The band edge of a layered potential

(a) A particle on the line has H = −d²/dx² + V (ħ²/2m = 1). V is periodic, and each period has layers of widths w = (1, 1/2, 1/2, 1/2) and heights h = (0, 16, 1, 2). Enclose the bottom E₀ of the spectrum.
(b) As in (a), with h = (0, 16, 1, 4).

Bounds are rounded outwards (lower ones down, upper ones up), the free gap is rounded down, and the rank-one test's sum is rounded up. Percentages come from the rounded numbers as printed.

(a) The bottom belongs to a periodic function, and H ≥ V + W′ − W² for any W. The mean of V is μ = (8 + 1/2 + 1)/(5/2) = 19/5, an upper bound. With W′ = μ − V, W passes the interfaces at 0, 19/5, −23/10, −9/10, 0 plus a constant, so centring it gives E₀ ≥ 19/5 − (61/20)² = −2201/400 > −5.503, no better than min V.

On one period −d²/dx² ≥ Δ(1 − |1⟩⟨1|), with Δ ≤ 4π²/(Σw)², the free gap, and |1⟩ the normalized constant. By Cauchy–Schwarz, H ≥ E if E < Δ and Σw/(h + Δ − E) ≤ Σw/Δ. Here 16π²/25 > 25/4 = Δ, and E = 3/2 passes the rank-one test: 4/19 + 2/83 + 2/23 + 2/27 ≤ 0.3957 ≤ 2/5. So E₀ ≥ 3/2 = 1.5.

For an upper bound let g be periodic with mean zero and g″ = V − μ, so that ∫Vg = −∫g′². At depth t in each layer, the first-order correction is
  g = 29/40 + t/2 − 19t²/10: ∫g′² = 949/300, ∫g² = 2401/8000
  g = −27/40 − 33t/10 + 61t²/10: ∫g′² = 949/600, ∫g² = 7981/16000
  g = −4/5 + 14t/5 − 7t²/5: ∫g′² = 343/150, ∫g² = 279/4000
  g = 1/4 + 7t/5 − 9t²/10: ∫g′² = 97/200, ∫g² = 7073/48000
In all ∫g′² = 451/60, ∫g² = 4877/4800 and ∫(V − μ)g² = 8969/2000. So 1 + (1/2)g gives E₀ ≤ 19/5 + (−451/80 + 8969/8000)/(5/2 + 4877/19200) < 2.161.

So 1.500 ≤ E₀ ≤ 2.161, a gap of 39% of the depth below V's mean (1.68). Numerically (uncertified) E₀ ≈ 2.1156. On the same scale the lower bounds −5.503 and 1.500 miss it by 453% and 37%, and the upper bounds 3.800 and 2.161 by 100% and 2.7%.

(b) The mean of V is μ = (8 + 1/2 + 2)/(5/2) = 21/5, an upper bound. With W′ = μ − V, W passes the interfaces at 0, 21/5, −17/10, −1/10, 0 plus a constant, so centring it gives E₀ ≥ 21/5 − (59/20)² = −1801/400 > −4.51, no better than min V.

Here 16π²/25 > 25/4 = Δ, and E = 5/3 passes the rank-one test: 12/55 + 6/247 + 6/67 + 6/103 ≤ 0.3903 ≤ 2/5. So E₀ ≥ 5/3 > 1.66.

At depth t in each layer, the first-order correction is
  g = 5/8 + 9t/10 − 21t²/10: ∫g′² = 291/100, ∫g² = 2281/8000
  g = −23/40 − 33t/10 + 59t²/10: ∫g′² = 907/600, ∫g² = 20153/48000
  g = −3/4 + 13t/5 − 8t²/5: ∫g′² = 259/150, ∫g² = 737/12000
  g = 3/20 + t − t²/10: ∫g′² = 271/600, ∫g² = 4133/48000
In all ∫g′² = 33/5, ∫g² = 341/400 and ∫(V − μ)g² = 3543/1000. So 1 + (1/2)g gives E₀ ≤ 21/5 + (−99/20 + 3543/4000)/(5/2 + 341/1600) = 19549/7235 < 2.71.

So 1.66 ≤ E₀ ≤ 2.71, a gap of 65% of the depth below V's mean (1.61). Numerically (uncertified) E₀ ≈ 2.592. On the same scale the lower bounds −4.51 and 1.66 miss it by 441% and 58%, and the upper bounds 4.20 and 2.71 by 100% and 7.3%.